Weighted Anderson clusters for the spin-½ Heisenberg strip of corner-sharing triangles with pendant spins

Each cell n ∈ ℤ has spins aₙ, bₙ and cₙ of length ½ (ħ = 1), and

H = Σₙ [aₙ·bₙ + bₙ·aₙ₊₁ + aₙ·aₙ₊₁ − bₙ·cₙ].

Bound the ground-state energy per cell, e, by sharing each coupling among its copies in a finite cluster, equally and then optimally.

Gaps come from the printed, rounded bounds.

If the translates of K add up to H, then e is at least K's lowest level. All bounds are verified and rounded outwards. On the consecutive sites a₁, b₁, c₁, a₂ (written a₁…a₂), equal shares give

K = a₁·b₁ + b₁·a₂ + a₁·a₂ − b₁·c₁.

For total spin 0, with a₁ + b₁ of length 0 or 1, the matrix is [[−3/4, −√3/4], [−√3/4, −1/4]]. The sectors of K begin at −1 for total spin 0 (2 multiplets), −1 for 1 (3) and 0.5 for 2 (1). So e ≥ −1.

On a₁…a₃, equal shares give

K = (1/2) (a₁·b₁ + a₂·b₂ + b₁·a₂ + b₂·a₃ + a₁·a₂ + a₂·a₃) − (1/2) (b₁·c₁ + b₂·c₂).

The sectors of K begin at −0.976 for total spin ½ (14 multiplets), −0.960 for 3/2 (14), −0.734 for 5/2 (6) and 0.5 for 7/2 (1). So e ≥ −0.976.

The lowest multiplet has ⟨a₁·b₁⟩ = −0.49 and ⟨a₂·b₂⟩ = −0.22; ⟨b₁·a₂⟩ = −0.22 and ⟨b₂·a₃⟩ = −0.49. To first order, moving part of a positive coupling to a copy with a higher mean raises the level. Optimizing and rounding gives

K = 0.4 a₁·b₁ + 0.6 a₂·b₂ + 0.6 b₁·a₂ + 0.4 b₂·a₃ + 0.5 a₁·a₂ + 0.5 a₂·a₃ − 0.5 b₁·c₁ − 0.5 b₂·c₂.

The sectors of K begin at −0.940 for total spin ½, −0.9452 for 3/2, −0.855 for 5/2 and 0.5 for 7/2. So e ≥ −0.946. This cluster's −0.943 in the table below uses the shares before rounding.

Matrix-product states of bond dimension χ give e ≤ −0.876 (χ = 2), −0.905 (χ = 4), −0.914 (χ = 8), −0.9160 (χ = 16) and −0.9162 (χ = 32 to 48). For 13 of the 28 clusters tried, picked by their results, the table has the lower bound with equal shares, that level's total spin, and the bound with optimized shares. A gap is the distance to −0.9162 as a fraction of |e| ≈ 0.9162.

cluster | spins | states | equal shares | total spin | gap | optimized | gap | time
a₁…a₂ | 4 | 16 | −1 | degenerate | 9.1% | −1 | 9.1% | 0.01 s
c₁…a₃ | 5 | 32 | −1 | degenerate | 9.1% | −1 | 9.1% | 0.01 s
c₁…b₃ | 6 | 64 | −1.173 | degenerate | 28% | −1 | 9.1% | 0.03 s
a₁…a₃ | 7 | 128 | −0.976 | ½ | 6.5% | −0.943 | 2.9% | 0.03 s
a₁…b₃ | 8 | 256 | −1.071 | 2 | 17% | −0.943 | 2.9% | 0.1 s
a₁…c₃ | 9 | 512 | −1.067 | ½ | 16% | −0.943 | 2.9% | 0.3 s
a₁…a₄ | 10 | 1024 | −0.960 | 0 | 4.8% | −0.931 | 1.6% | 0.3 s
a₁…b₄ | 11 | 2048 | −1.031 | 5/2 | 13% | −0.931 | 1.6% | 1 s
b₁…c₄ | 11 | 2048 | −1.093 | ½ | 19% | −0.942 | 2.8% | 2 s
c₁…a₅ | 11 | 2048 | −0.960 | ½ | 4.8% | −0.931 | 1.6% | 0.8 s
a₁…c₄ | 12 | 4096 | −1.021 | 0 | 11% | −0.930 | 1.5% | 2 s
a₁…a₅ | 13 | 8192 | −0.950 | 3/2 | 3.7% | −0.9249 | 0.95% | 3 s
a₁…b₅ | 14 | 16384 | −1.008 | 0 | 10% | −0.9248 | 0.94% | 11 s

So −0.9248 ≤ e ≤ −0.9162. The lower bound comes from the row a₁…b₅, by a separate certificate that is not printed. Optimized, a₁…a₃ already beats the −0.950 of 13 spins with equal shares. The cluster b₁…c₄, which cuts a₁·b₁, a₁·a₂ on the left and b₄·a₅, a₄·a₅ on the right, leaves an optimized gap of 0.0258, which is 1.7 times the 0.0148 of a₁…b₄, which cuts b₀·a₁, a₀·a₁ on the left and b₄·a₅, a₄·a₅, b₄·c₄ on the right. On a₁…b₄ optimizing gains 0.100. With the rest kept equal, reweighting aₙ·bₙ, bₙ·aₙ₊₁ and aₙ·aₙ₊₁ alone recovers 98% of the unrounded gain; bₙ·cₙ alone, 3% (separate gains need not add up).

On a₁…b₅, the rounded shares below, listed from left to right, prove e ≥ −0.927. This cluster's −0.9248 in the table above uses the shares before rounding. At the optimum, some state of the lowest level gives all copies of a term one mean. The means are uncertified.

term | copies' means at equal shares | new shares | common mean at the optimum | trial state
aₙ·bₙ | 0.14, 0.02, 0.07, −0.22, −0.62 | 0.11, 0.34, 0.37, 0.18, 0 | −0.333 | −0.339
bₙ·aₙ₊₁ | −0.21, −0.57, −0.53, −0.27 | 0.17, 0.37, 0.35, 0.11 | −0.327 | −0.339
aₙ·aₙ₊₁ | −0.66, −0.13, −0.19, −0.08 | 0.14, 0.36, 0.35, 0.15 | −0.039 | −0.013
bₙ·cₙ | 0.24, 0.21, 0.22, 0.23 | −0.13, −0.37, −0.36, −0.14 | 0.226 | 0.225

Periodic rings have the uncertified energies per cell −0.9223 for 3 cells (inside [−0.9248, −0.9162]), −0.9170 for 4 (inside) and −0.9166 for 5 (inside).

With coupling J on bₙ·cₙ, the cluster a₁…a₃ has these rounded best shares. The upper bounds use χ ≤ 16.

J | equal-share bound | shares of aₙ·bₙ | bₙ·aₙ₊₁ | aₙ·aₙ₊₁ | bₙ·cₙ | e ≥ | e ≤
−0.25 | −0.802 | 0.45, 0.55 | 0.55, 0.45 | 0.5, 0.5 | −0.125, −0.125 | −0.784 | −0.767
−0.5 | −0.858 | 0.42, 0.58 | 0.58, 0.42 | 0.5, 0.5 | −0.25, −0.25 | −0.834 | −0.809
−1.5 | −1.097 | 0.4, 0.6 | 0.6, 0.4 | 0.5, 0.5 | −0.75, −0.75 | −1.062 | −1.031
−2 | −1.219 | 0.4, 0.6 | 0.6, 0.4 | 0.5, 0.5 | −1, −1 | −1.181 | −1.150